Counting the bound states of a well between two plateaus

A particle on the line has H = −d²/dx² + V with V = 4 tanh⁴x − (1/4) tanh²x − (1/2) tanh x (ħ²/2m = 1). How many levels E₀ < E₁ < … lie below the continuum? Also enclose the highest of them.

Bounds are rounded outwards (lower ones down, upper ones up). Gaps and percentages come from the rounded numbers as printed.

Put t = tanh x ∈ (−1, 1), so that t′ = 1 − t² and V = 4t⁴ − t²/4 − t/2, which tends to 17/4 on the left and 13/4 on the right. The continuum starts at 13/4, which is also the min–max value of any level that doesn't exist.

The Rosen–Morse potential V₀ = 70t²/9 − 7t/18 has levels eₙ = 70/9 − (7/3 − n)² − (49/1296)/(7/3 − n)² while 7/3 − n > √7/6, and a continuum from 133/18. Since
  V − V₀ + 149/36 = 4t⁴ − 289t²/36 − t/9 + 149/36 = (1 − t)[(t + 1)[4(t + 1)(1 − t) + 1/36] + 1/9] ≥ 0
min–max gives E₂ ≥ 133/18 − 149/36 = 13/4. So there are at most two levels.

Take φ = e^(x/6) (sech x)^(2/3) and the orthogonal χ = (t − 1/4)φ. Matrix elements are taken as (g, Hh) = ∫(g′h′ + Vgh). Averaging over the normalized φ², (n + 4/3)⟨tⁿ⁺¹⟩ = n⟨tⁿ⁻¹⟩ + (1/3)⟨tⁿ⟩, so ⟨t⟩ = 1/4, ⟨t²⟩ = 13/28, ⟨t³⟩ = 11/56, ⟨t⁴⟩ = 35/104, ⟨t⁵⟩ = 1961/11648 and ⟨t⁶⟩ = 60761/221312. Then
  (φ, Hφ) = ⟨4t⁴ + 7t²/36 − 13t/18 + 1/36⟩ = 35/26 + 13/144 − 13/72 + 1/36 = 267/208
  (φ, Hχ) = ⟨4t⁵ − t⁴ + 31t³/36 − 15t²/16 − 11t/24 + 23/144⟩ = 1961/2912 − 35/104 + 341/2016 − 195/448 − 11/96 + 23/144 = 675/5824
  (χ, Hχ) = ⟨4t⁶ − 2t⁵ + 25t⁴/9 − 107t³/72 − 547t²/192 + 175t/288 + 529/576⟩ = 60761/55328 − 1961/5824 + 875/936 − 1177/4032 − 7111/5376 + 175/1152 + 529/576 = 509895/442624
  ‖χ‖² = ⟨t² − t/2 + 1/16⟩ = 13/28 − 1/8 + 1/16 = 45/112
The Ritz values solve (E − 267/208)(E − 11331/3952) = 10125/302848, so E₀ ≤ 4101/1976 − √((3129/3952)² + 10125/302848) < 1.263 and E₁ ≤ 4101/1976 + √((3129/3952)² + 10125/302848) < 2.888. That is below 13/4, so the count is exactly two.

The Rosen–Morse potential V₀ = 77t²/16 − 7t/16 has levels eₙ = 77/16 − (7/4 − n)² − (49/1024)/(7/4 − n)² while 7/4 − n > √14/8, and a continuum from 35/8. Since
  V − V₀ + 27/16 = 4t⁴ − 81t²/16 − t/16 + 27/16 = 4(t² − 5/8)² + (1 − t)(t/16 + 1/8) ≥ 0
min–max gives E₁ ≥ 2399/576 − 27/16 = 1427/576.

So 2.477 ≤ E₁ ≤ 2.888, a gap of 105% of its binding energy (0.391). Numerically (uncertified) E₁ ≈ 2.8591. On the same scale the lower bound misses it by 98%, and the upper by 7.4%.